Sums of squares for a spin-½ chain with XXX and Z terms

Each site n ∈ ℤ has a spin ½, with Pauli matrices Xₙ, Yₙ, Zₙ, and

H = Σₙ [XₙXₙ₊₁Xₙ₊₂ + 1.5 Zₙ].

Bound the ground-state energy per site, e, by writing H as a constant plus squares.

Bounds are rounded outwards (lower ones down, upper ones up), but values after ≈ are rounded to the nearest. Gaps come from the printed numbers.

Term by term, e ≥ −2.5. Anticommuting terms do better: (X₁X₂X₃ + 1.5Z₁)² = 3.25, so e ≥ −√3.25 ≥ −1.803.

A square A†A has a nonnegative mean, and a Pauli string's lies in [−1, 1]. Write ≃ for equality once summed over translates.
A = 10 + 3Z₂ + 6Z₃ + 6X₁X₂X₃ + 3X₁Y₂Y₃ − 3X₂Y₃Y₄ has A†A = 199 + 60Z₂ + 120Z₃ + 120X₁X₂X₃ + 60X₁Y₂Y₃ − 60X₂Y₃Y₄ ≃ 199 + 180Z₁ + 120X₁X₂X₃.
The summand of H is then ≃ (1/120) A†A − 199/120, so e ≥ −199/120 ≈ −1.6583.

Matrix-product states of bond dimension χ give e ≤ −1.555 (χ = 2), −1.6174 (χ = 4) and −1.6175 (χ = 8 to 32). The best product state found has −1.5000, which puts the correlation energy at about 0.1175. Gaps to −1.6175 below are fractions of that.

A semidefinite program finds the best squares built from all strings, of limited length, in a window of sites, with leftover terms of H bounded by their size:

most factors | most sites spanned | window | strings | e ≥ | gap | time
1 | 1 | 4 | 13 | −2.5 | 751% | 0.01 s
1 | 1 | 12 | 37 | −2.5 | 751% | 0.01 s
2 | 2 | 4 | 40 | −1.661 | 37% | 0.02 s
2 | 2 | 10 | 112 | −1.630 | 11% | 0.05 s
2 | 3 | 6 | 100 | −1.636 | 16% | 0.04 s
3 | 3 | 4 | 112 | −1.651 | 29% | 0.04 s
3 | 3 | 6 | 208 | −1.636 | 16% | 0.1 s
2 | 3 | 10 | 184 | −1.6233 | 4.9% | 0.1 s
3 | 3 | 8 | 304 | −1.6213 | 3.2% | 0.6 s
3 | 3 | 12 | 496 | −1.6190 | 1.3% | 5 s
3 | 4 | 6 | 397 | −1.636 | 16% | 0.4 s
4 | 4 | 6 | 640 | −1.636 | 16% | 2 s

So −1.6190 ≤ e ≤ −1.6175. The lower bound comes from the row (3, 3, 12), by a separate certificate that is not printed. The row (2, 3, 10) falls from −1.6233 to −1.6273 when the squares may not use Xₙ anywhere, −1.6265 without Yₙ, −1.6260 without XₙXₙ₊₁, −1.6244 without YₙXₙ₊₁, −1.6244 without XₙYₙ₊₁, −1.6244 without YₙYₙ₊₁, −1.6237 without XₙZₙ₊₁ and −1.6237 without ZₙXₙ₊₁. Other strings, which it uses no more than these, were not tested.

uncertified mean | best row's optimum | trial state
XₙXₙ₊₁Xₙ₊₂ | −0.261 | −0.250
Zₙ | −0.905 | −0.911